Five particles with a Yukawa potential: the lowest level of each permutation symmetry

Five particles of equal mass move in the three-dimensional continuum at zero total momentum, with H = Σpᵢ²/2m + Σv(rᵢⱼ) over 10 pairs and v(r) = −exp(−0.2r)/r. Units are ħ = m = 1. Functions of their positions are sorted by Young diagrams, from the symmetric [5] to the antisymmetric [1,1,1,1,1]. Bound the bottom E of the spectrum for each diagram. Which orderings follow?

Bounds and ranges are rounded outwards (lower ends down, upper ends up). Gaps come from the printed numbers.

Pairs. At zero total momentum H is the sum over pairs of ap² + v with a = 2/5 (Hall–Post), so an even pair is above that operator's lowest even level, and an odd pair above its lowest odd one (0 if there is none). These are at least −0.4469 and −0.0213. On average, even pairs outnumber odd ones by the diagram's content, Σ(column − row).
Stars. H is also half the sum, over each choice of a central particle, of the others moving independently around it in ap² + v with a = 1/4 (Lévy-Leblond). They must fill its levels as if each column of the diagram were one kind of fermion. Let Fₙ be the sum of the lowest n states; labels such as 1p count the levels within a partial wave. A column of length n then contributes [(5 − n)Fₙ + nFₙ₋₁]/2. The lowest states are at or above −0.8142 (1s), −0.0999 (2s) and −0.0931 (1p ×3).
diagram | content | even, odd pairs | pairs: E ≥
[5] | 10 | 10, 0 | −4.469
[4,1] | 5 | 7.5, 2.5 | −3.405
[3,2] | 2 | 6, 4 | −2.767
[3,1,1] | 0 | 5, 5 | −2.341
[2,2,1] | −2 | 4, 6 | −1.916
[2,1,1,1] | −5 | 2.5, 7.5 | −1.277
[1,1,1,1,1] | −10 | 0, 10 | −0.213
Stars beat pairs for none of these; for [1,1,1,1,1] they give 2.5 F₄ ≥ −2.751.

Upper bounds come from one determinant for each column, a product that has exactly that symmetry because the columns fill nested sets of oscillator orbitals, the lowest being exp(−r²/2s), filled in the order x, y, z, xx, xy, xz, yy, …. With Q quanta, their internal kinetic energy is (Q + 6)/2s, and their potential energy is a sum of Talmi integrals Iₖ, the means of v in the densities r²ᵏ exp(−r²/2s). As v is concave in r², any tangent α + λr² lies above it, and that solvable problem bounds E from the same side (envelope theory). The gap to the best lower bound is relative to the size of the lower bound. Where no s binds, separated particles give 0.
diagram | Q | ⟨V⟩ | s | E ≤ | envelope: E ≤ | gap
[5] | 0 | 10I₀ | 0.588 | −3.526 | −1.106 | 21%
[4,1] | 1 | (15/2)I₀ + (5/2)I₁ | 0.986 | −2.118 | −0.478 | 38%
[3,2] | 2 | (23/4)I₀ + (7/2)I₁ + (3/4)I₂ | 1.59 | −1.246 | −0.123 | 55%
[3,1,1] | 2 | 5I₀ + 5I₁ | 1.66 | −1.154 | −0.123 | 51%
[2,2,1] | 3 | (7/2)I₀ + (11/2)I₁ + I₂ | 2.71 | −0.590 | – | 69%
[2,1,1,1] | 3 | (5/2)I₀ + (15/2)I₁ | 2.92 | −0.498 | – | 61%
[1,1,1,1,1] | 5 | (81/8)I₁ − (11/4)I₂ + (21/8)I₃ | – | 0 | – | –

What follows. The bounds order 13 of the 21 pairs of diagrams, through chains of these steps: [5] is below [4,1], [3,2] and [3,1,1]; [4,1] is below [2,2,1] and [2,1,1,1]; [3,2], [3,1,1], [2,2,1] and [2,1,1,1] are below [1,1,1,1,1]. The step from [5] to [4,1] costs between 0.12 and 2.4.